A moment hierarchy for spins 1/2 on a polyhedron of 6 triangles and 9 hexagons

All 23 sites have spin s = 1/2. H = Σ J Sᵢ·Sⱼ over 36 bonds:
J = 1 on the path 1–2–…–23, 1–11, 1–12, 2–8, 3–15, 4–23, 5–7, 6–20, 7–9, 10–19, 12–14, 13–18, 16–22, 17–22, 21–23
It has 8,388,608 states and 12 site symmetries. Enclose its ground-state energy E₀.

Bounds are rounded outwards (lower ones down, upper ones up). Gaps and percentages come from the printed bounds.

Luttinger–Tisza. As a matrix, J + diag(μ) ⪰ 0 for μ = 2 on {1,5…9,11,12,13,14,16,17,21,22,23} and 3 on {2,3,4,10,15,18,19,20}. Then H + ½Σ μSᵢ² is a sum of squares, and E₀ ≥ −½Σ μ s(s+1) = −½(15×2×0.75 + 8×3×0.75) ≥ −20.250. With s² instead, unentangled states have ⟨H⟩ ≥ −6.750.

Or split H into solvable pieces and their symmetry images, and add up the minima. S(A) sums the spins on the sites A:
  S₂·S(1,3,8) ≥ −(1/2)×(3/2 + 1) = −1.25 [6 images]
  0.5 S(1,11,12)² ≥ 0.5×(1/2)×(3/2) = 0.375; likewise S(5,6,7)², S(7,8,9)², S(12,13,14)², S(16,17,22)² and S(21,22,23)²
Subtract the squares' s(s+1) terms, 9×0.75 = 6.75. So E₀ ≥ −6×1.25 + 6×0.375 − 6.75 = −12. Luttinger–Tisza's optimum would make S₂·S(1,3,8) ≈ −2.2, below its minimum.

Singlets on 1–12, 2–8, 3–15, 4–23, 5–6, 7–9, 10–19, 13–14, 16–22, 17–18, 20–21 give E₀ ≤ −11×0.75 = −8.25.

Matrix-product states of spin 1/2 keeping 10, 30, 100 and 300 multiplets (9 s) certify E₀ ≤ −10.402, −10.680, −10.757 and −10.762. From below, minimize ⟨H⟩ over moments that obey ⟨O†O⟩ ≥ 0 for O in a growing span of operators, and two commutator conditions that any ground state meets. Quadratics are Sᵢ·Sⱼ, Sᵢ×Sⱼ and the symmetric traceless tensors SᵢᵃSⱼᵇ. Gaps are relative to the best trial energy, −10.762:
  the identity and the 23 spins, which is Luttinger–Tisza with the best μ (30 moments, <0.1 s): E₀ ≥ −20.250, gap 88%
  + quadratics on the 36 bonds (195 moments, 0.2 s): E₀ ≥ −11.934, gap 11%
  + quadratics on 96 pairs within distance 2 (956 moments, 2 s): E₀ ≥ −11.608, gap 7.9%
  + ⟨[H, Sᵢ·Sⱼ×Sₖ]⟩ = 0 on connected sites (956 moments, 2 s): E₀ ≥ −11.606, gap 7.8%
  + ⟨[O†, [H, O]]⟩ ≥ 0 on bonds (956 moments, 3 s): E₀ ≥ −11.476, gap 6.6%
  + Sᵢ(Sⱼ·Sₖ) and Sᵢ·Sⱼ×Sₖ on connected sites (3151 moments, 16 s): E₀ ≥ −11.099, gap 3.1%
So −0.4826 ≤ E₀/23 ≤ −0.4679. Entanglement gains at least −6.75 + 10.762 = 4.012, and the enclosure's width, 0.337, is 8.4% of that.

The quadratics gain 8.642 in reaching −11.608. That bound falls to −11.662 (under 1% of the gain lost) without Sᵢ·Sⱼ, falls to −11.844 (3% of the gain lost) without Sᵢ×Sⱼ and falls to −11.626 (under 1% of the gain lost) without the tensors.

Uncertified mean ⟨Sᵢ·Sⱼ⟩ in the last relaxation (trial state in brackets), for 96 of the 253 pairs:
  distance 1: −0.413 (−0.405) on 12 pairs like 1–2, −0.226 (−0.209) on 6 pairs like 1–11, −0.226 (−0.220) on 12 pairs like 1–12, −0.346 (−0.335) on 6 pairs like 2–3
  distance 2: 0.196 (0.186) on 12 pairs like 1–3, 0.211 (0.201) on 6 pairs like 1–8, 0.088 (0.091) on 12 pairs like 1–10
  distance 3: −0.137 (−0.129) on 12 pairs like 1–4
  distance 4: 0.141 (0.133) on 12 pairs like 1–5
  distance 5: −0.073 (−0.065) on 6 pairs like 1–21
The pieces' gap of 12% arises as the trial state's unrounded correlations give S₂·S(1,3,8) ≈ −1.15 against −1.25 and 0.5 S(1,11,12)² ≈ 0.48 against 0.375.

With ⟨H⟩ at most the trial energy, quadratics and commutators certify that in any ground state ⟨Sᵢ·Sⱼ⟩, averaged over the 6 pairs like 1–11, is in [−0.52, 0.092], which leaves its sign open. Likewise S(S+1) ≤ 12.7, so the total spin is at most 5/2.